Two-electron density-matrix bounds for H₂CCHCHPH with its C1–C2–C3–P dihedral at 150°, (6e, 6o)

The model geometry is planar Cs, with these bond lengths in Å: C1–C2 1.33; C2–C3 1.43; C3–P 1.68; C1–H1 1.08; C1–H2 1.08; C2–H3 1.08; C3–H4 1.08; P–H5 1.41. Angles: C3–C2–C1 124°, P–C3–C2 127°, H3–C2–C1 120°, H1–C1–C2 122°, H2–C1–C2 121°, H4–C3–C2 116°, H5–P–C3 97°. Dihedrals: P–C3–C2–C1 180°, C3–C2–C1–H1 180°, H5–P–C3–C2 0°. From there the two halves turn rigidly about C2–C3, until the dihedral C1–C2–C3–P is 150°. H is the Coulomb Hamiltonian of 6 electrons in the 6 natural orbitals of a singlet CASSCF/6-31G solution, with 16 inner orbitals kept full. This finite model is defined by its integrals in double precision, and its lower bounds say nothing about the continuum.

Orbitals (main atomic weights):
1: σ(C2–C3); C2 2p 39%, C3 2p 30%
2: σ(C3–P); P 3p 44%, C3 2p 40%
3: π(C3–P); P 3p 53%, C3 2p 45%
4: π*(C3–P); C3 2p 50%, P 3p 46%
5: σ*(C3–P); P 3p 44%, C3 2p 22%, C3 2s 20%
6: σ*(C2–C3); C3 2p 32%, C2 2p 29%, C2 2s 19%

The determinant Φ with occupations |222000⟩ lies at −457.0853 hartree. E is H's lowest singlet eigenvalue, in millihartree (mEh) from there, and −E will be called the correlation energy. How closely does each positivity condition bound E, and what does it forbid?

Energy bounds are rounded outwards (lower ones down, upper ones up). The gaps and percentages that follow come from the printed numbers, and are rounded down where marked ≥.

⟨H⟩ is linear in the one- and two-electron density matrices (the moments), so its minimum under conditions that every state obeys is a lower bound, here certified in interval arithmetic. The minimizing moments are called the optimum. With annihilators a, occupations n = a†a and their total N, ⟨B†B⟩ ≥ 0 for any linear combination B of monomials aa (D), a†a† (Q) or a†a (G). For aaa (T1) or a†aa (T2), the three-electron terms cancel in ⟨B†B + BB†⟩ ≥ 0. The moments are spin-invariant, and obey the sum rules ⟨X(N − 6)⟩ = ⟨XS_z⟩ = 0 for X = 1 or a†a. So the 6 electrons form 6 singlet and 9 triplet pairs, as do the 6 holes. The 372 distinct moments fill blocks of these sizes.
operators | size
D, Q, spin 0 | 21
D, Q, spin 1 | 15
G, spin 0 | 36
G, spin 1 | 36
T1, spin 1/2 | 70
T1, spin 3/2 | 20
T2, spin 1/2 | 216
T2, spin 3/2 | 90

H couples Φ by V = 124 mEh to a function with occupations |220200⟩ that lies Δ = 485 above it, so those two alone reach about Δ/2 − √(V² + Δ²/4) = −30. Full CI (175 singlet functions) gives a state Ψ with the leading weights |222000⟩ 0.934, |220200⟩ 0.038, |211110⟩ 0.012, |202020⟩ 0.0047, |022002⟩ 0.0043, |121101⟩ 0.0017 and occupations 1.985, 1.974, 1.906, 0.094, 0.026, 0.014. Ψ proves E ≤ −75.904 and is numerically exact, so a lower bound's gap to that is its own slack. Among cheaper upper bounds, CISD (55 functions) gives −72.5, CISDT (120 functions) gives −72.8 and CISDTQ (165 functions) gives −75.861.

In the ladder, Pauli caps each spin orbital at one electron. An eigenvalue is the least value of a condition's mean square over B with coefficients of norm 1, and the last column has those below −10⁻⁵ of the next two conditions, at each optimum.
conditions | E ≥ | gap | gap over −E | seconds | eigenvalues
D | −1747 | 1671.096 | 2202% | 0.07 | Q −2.0, G −5.9
D+Pauli | −1087 | 1011.096 | 1332% | 0.07 | Q −1.0, G −3.1
DQ | −302 | 226.096 | 298% | 0.08 | G −0.78, T1 −0.18
DG | −83.73 | 7.826 | 10% | 0.1 | Q −0.028, T1 −0.026
DQG | −81.04 | 5.136 | 6.8% | 0.2 | T1 −0.0054, T2 −0.0086
DQG+T1 | −77.179 | 1.275 | 1.7% | 0.3 | T2 −0.0013
DQG+T2 | −76.118 | 0.214 | 0.28% | 1.5 | T1 −0.00002
DQG+T1+T2 | −76.115 | 0.211 | 0.28% | 1.8 | –

D alone lets orbital 1 [σ(C2–C3)] hold 2.94 electrons, and Pauli closes 39% of the D gap.

The D+Pauli optimum violates Q, for example on orbital 1 [σ(C2–C3)]. For B = a†₁↑a†₁↓, B†B = (1−n₁↑)(1−n₁↓) = 1 − n₁↑ − n₁↓ + n₁↑n₁↓ has the mean 0.005 in Ψ, but −0.914 in that optimum. In all, Q closes 78% of the D+Pauli gap. Imposing this inequality alone gives E ≥ −845, or 31% of the gain from Q.

The DQ optimum violates G, for example on orbitals 2 [σ(C3–P)], 3 [π(C3–P)], 4 [π*(C3–P)] and 5 [σ*(C3–P)]. Take B₁ = a†₄↑a₃↑, B₂ = a†₃↓a₄↓ and B₃ = a†₂↑a₅↑.
rounded mean of | Ψ | DQ
B₁†B₁ = n₃↑(1−n₄↑) = n₃↑ − n₃↑n₄↑ | 0.952 | 0.922
B₂†B₂ = (1−n₃↓)n₄↓ = n₄↓ − n₃↓n₄↓ | 0.046 | 0.078
B₃†B₃ = (1−n₂↑)n₅↑ = n₅↑ − n₂↑n₅↑ | 0.012 | 0.077
B₁†B₂ = a†₃↑a₄↑a†₃↓a₄↓ = a†₃↑a†₃↓a₄↓a₄↑ | −0.193 | −0.278
B₁†B₃ = a†₃↑a₄↑a†₂↑a₅↑ = −a†₂↑a†₃↑a₅↑a₄↑ | 0.040 | 0.262
B₂†B₃ = a†₄↓a₃↓a†₂↑a₅↑ = −a†₂↑a†₄↓a₅↑a₃↓ | −0.011 | 0.000
For B = B₁ + 2B₂ − 2B₃, the last column gives ⟨B†B⟩ = 0.922 + 4×0.078 + 4×0.077 − 4×0.278 − 4×0.262 − 8×0.000 = −0.618, against 0.340 in Ψ. In all, G closes 98% of the DQ gap. Imposing this 3×3 block alone gives E ≥ −277, or 11% of the gain from G. All of G on these 4 orbitals gives E ≥ −182.2, or 54% of that gain.

The DG optimum violates Q, for example on orbitals 1 [σ(C2–C3)], 3 [π(C3–P)] and 4 [π*(C3–P)]. Take B₁ = a†₄↑a†₄↓, B₂ = a†₃↑a†₃↓ and B₃ = a†₁↑a†₁↓.
rounded mean of | Ψ | DG
B₁†B₁ = (1−n₄↑)(1−n₄↓) = 1 − n₄↑ − n₄↓ + n₄↑n₄↓ | 0.945 | 0.943
B₂†B₂ = (1−n₃↑)(1−n₃↓) = 1 − n₃↑ − n₃↓ + n₃↑n₃↓ | 0.040 | 0.049
B₃†B₃ = (1−n₁↑)(1−n₁↓) = 1 − n₁↑ − n₁↓ + n₁↑n₁↓ | 0.005 | 0.007
B₁†B₂ = a₄↓a₄↑a†₃↑a†₃↓ = a†₃↑a†₃↓a₄↓a₄↑ | −0.193 | −0.205
B₁†B₃ = a₄↓a₄↑a†₁↑a†₁↓ = a†₁↑a†₁↓a₄↓a₄↑ | −0.013 | −0.054
B₂†B₃ = a₃↓a₃↑a†₁↑a†₁↓ = a†₁↑a†₁↓a₃↓a₃↑ | 0.003 | −0.006
For B = B₁ + 3B₂ + 3B₃, the last column gives ⟨B†B⟩ = 0.943 + 9×0.049 + 9×0.007 − 6×0.205 − 6×0.054 − 18×0.006 = −0.215, against 0.168 in Ψ. In all, Q closes 34% of the DG gap. Imposing this 3×3 block alone gives E ≥ −83.37, or 13% of the gain from Q. All of Q on these 3 orbitals gives E ≥ −83.34, or 14% of that gain.

The DQG optimum violates T1, for example on orbitals 2 [σ(C3–P)], 3 [π(C3–P)], 4 [π*(C3–P)] and 5 [σ*(C3–P)]. Take B₁ = a₄↓a₄↑a₂↑ and B₂ = a₅↑a₄↑a₃↓ (braces are anticommutators).
rounded mean of | Ψ | DQG
{B₁†, B₁} = n₂↑n₄↑n₄↓ + (1−n₂↑)(1−n₄↑)(1−n₄↓) = 1 − n₂↑ − n₄↑ − n₄↓ + n₂↑n₄↑ + n₂↑n₄↓ + n₄↑n₄↓ | 0.0448 | 0.0496
{B₂†, B₂} = n₃↓n₄↑n₅↑ + (1−n₃↓)(1−n₄↑)(1−n₅↑) | 0.0039 | 0.0011
{B₁†, B₂} = [n₄↑ + (1−n₄↑)]a†₂↑a†₄↓a₅↑a₃↓ = a†₂↑a†₄↓a₅↑a₃↓ | 0.0111 | 0.0130
In the last column the cross term's size exceeds the Cauchy–Schwarz limit √(0.0496×0.0011) = 0.0074. For B = B₁ − 3B₂, ⟨B†B + BB†⟩ = 0.0496 + 9×0.0011 − 6×0.0130 = −0.0185, against 0.0133 in Ψ. In all, T1 closes 75% of the DQG gap. Imposing this 2×2 block alone gives E ≥ −80.91, or 3.4% of the gain from T1. All of T1 on these 4 orbitals gives E ≥ −80.49, or 14% of that gain.

The DQG optimum violates T2, for example on orbitals 2 [σ(C3–P)], 3 [π(C3–P)] and 5 [σ*(C3–P)]. Take B₁ = a†₃↓a₃↑a₂↑ and B₂ = a†₅↓a₅↑a₂↑.
rounded mean of | Ψ | DQG
{B₁†, B₁} = n₂↑n₃↑(1−n₃↓) + (1−n₂↑)(1−n₃↑)n₃↓ = n₃↓ + n₂↑n₃↑ − n₂↑n₃↓ − n₃↑n₃↓ | 0.0043 | 0.0017
{B₂†, B₂} = n₂↑n₅↑(1−n₅↓) + (1−n₂↑)(1−n₅↑)n₅↓ | 0.0015 | 0.0005
{B₁†, B₂} = [n₂↑ + (1−n₂↑)]a†₃↑a†₅↓a₅↑a₃↓ = a†₃↑a†₅↓a₅↑a₃↓ | 0.0018 | 0.0029
In the last column the cross term's size exceeds the Cauchy–Schwarz limit √(0.0017×0.0005) = 0.0009. For B = B₁ − B₂, ⟨B†B + BB†⟩ = 0.0017 + 0.0005 − 2×0.0029 = −0.0036, against 0.0022 in Ψ. In all, T2 closes 96% of the DQG gap. Imposing this 2×2 block alone gives E ≥ −80.96, or 1.6% of the gain from T2. All of T2 on these 3 orbitals gives E ≥ −80.96, or 1.6% of that gain.

The DQG+T1 optimum violates T2, for example on orbitals 1 [σ(C2–C3)], 2 [σ(C3–P)], 3 [π(C3–P)], 4 [π*(C3–P)] and 5 [σ*(C3–P)]. Take B₁ = a†₄↓a₅↑a₃↑, B₂ = a†₃↓a₃↑a₂↑, B₃ = a†₅↓a₅↑a₂↑ and B₄ = a†₁↓a₂↑a₁↑, with {B₁†, B₄} = 0.
rounded mean of | Ψ | DQG+T1
{B₁†, B₁} = n₃↑(1−n₄↓)n₅↑ + (1−n₃↑)n₄↓(1−n₅↑) = n₄↓ − n₃↑n₄↓ + n₃↑n₅↑ − n₄↓n₅↑ | 0.044744 | 0.046038
{B₂†, B₂} = n₂↑n₃↑(1−n₃↓) + (1−n₂↑)(1−n₃↑)n₃↓ | 0.004310 | 0.004293
{B₃†, B₃} = n₂↑n₅↑(1−n₅↓) + (1−n₂↑)(1−n₅↑)n₅↓ | 0.001547 | 0.001516
{B₄†, B₄} = n₁↑(1−n₁↓)n₂↑ + (1−n₁↑)n₁↓(1−n₂↑) | 0.001443 | 0.001422
{B₁†, B₂} = −[n₃↑ + (1−n₃↑)]a†₃↓a†₅↑a₄↓a₂↑ = −a†₃↓a†₅↑a₄↓a₂↑ | −0.011117 | −0.012038
{B₁†, B₃} = −[n₅↑ + (1−n₅↑)]a†₃↑a†₅↓a₄↓a₂↑ = −a†₃↑a†₅↓a₄↓a₂↑ | −0.006347 | −0.006491
{B₂†, B₃} = [n₂↑ + (1−n₂↑)]a†₃↑a†₅↓a₅↑a₃↓ = a†₃↑a†₅↓a₅↑a₃↓ | 0.001809 | 0.002041
{B₂†, B₄} = −[n₂↑ + (1−n₂↑)]a†₁↓a†₃↑a₃↓a₁↑ = −a†₁↓a†₃↑a₃↓a₁↑ | 0.000883 | 0.001081
{B₃†, B₄} = −[n₂↑ + (1−n₂↑)]a†₁↓a†₅↑a₅↓a₁↑ = −a†₁↓a†₅↑a₅↓a₁↑ | −0.000173 | −0.000246
For B = B₁ + 6B₂ − 5B₃ − 5B₄, the last column gives ⟨B†B + BB†⟩ = 0.046038 + 36×0.004293 + 25×0.001516 + 25×0.001422 − 12×0.012038 + 10×0.006491 − 60×0.002041 − 60×0.001081 − 50×0.000246 = −0.005130, against 0.034550 in Ψ. In all, T2 closes 83% of the DQG+T1 gap. Imposing this 4×4 block alone gives E ≥ −77.176, or 0.3% of the gain from T2. All of T2 on these 5 orbitals gives E ≥ −76.982, or 19% of that gain.

The optima's moments, here and above, are uncertified. In this selection, n with no arrow counts both spins, and S is an orbital's spin.
rounded mean of | Ψ | DQG+T1+T2 | DQG+T1 | DQG | DQ
n₁ | 1.985 | 1.985 | 1.985 | 1.983 | 1.893
n₂ | 1.974 | 1.973 | 1.972 | 1.971 | 1.846
n₃ | 1.906 | 1.906 | 1.905 | 1.897 | 1.845
n₄ | 0.094 | 0.094 | 0.096 | 0.103 | 0.155
n₅ | 0.026 | 0.027 | 0.028 | 0.028 | 0.153
n₆ | 0.014 | 0.015 | 0.015 | 0.017 | 0.107
a†₄↑a†₄↓a₃↓a₃↑ | −0.193 | −0.192 | −0.194 | −0.201 | −0.278
a†₅↑a†₅↓a₂↓a₂↑ | −0.072 | −0.073 | −0.073 | −0.078 | −0.232
a†₆↑a†₆↓a₁↓a₁↑ | −0.068 | −0.068 | −0.068 | −0.076 | −0.188
S₂·S₅ | −0.009 | −0.008 | −0.010 | −0.009 | 0.000
S₃·S₄ | −0.008 | −0.008 | −0.008 | −0.006 | −0.001

So −76.115 ≤ E ≤ −75.904. CISD provably holds at least 72.5/81.04 ≥ 89.4% of the correlation energy by DQG, and 72.5/76.115 ≥ 95.2% by DQG+T1+T2.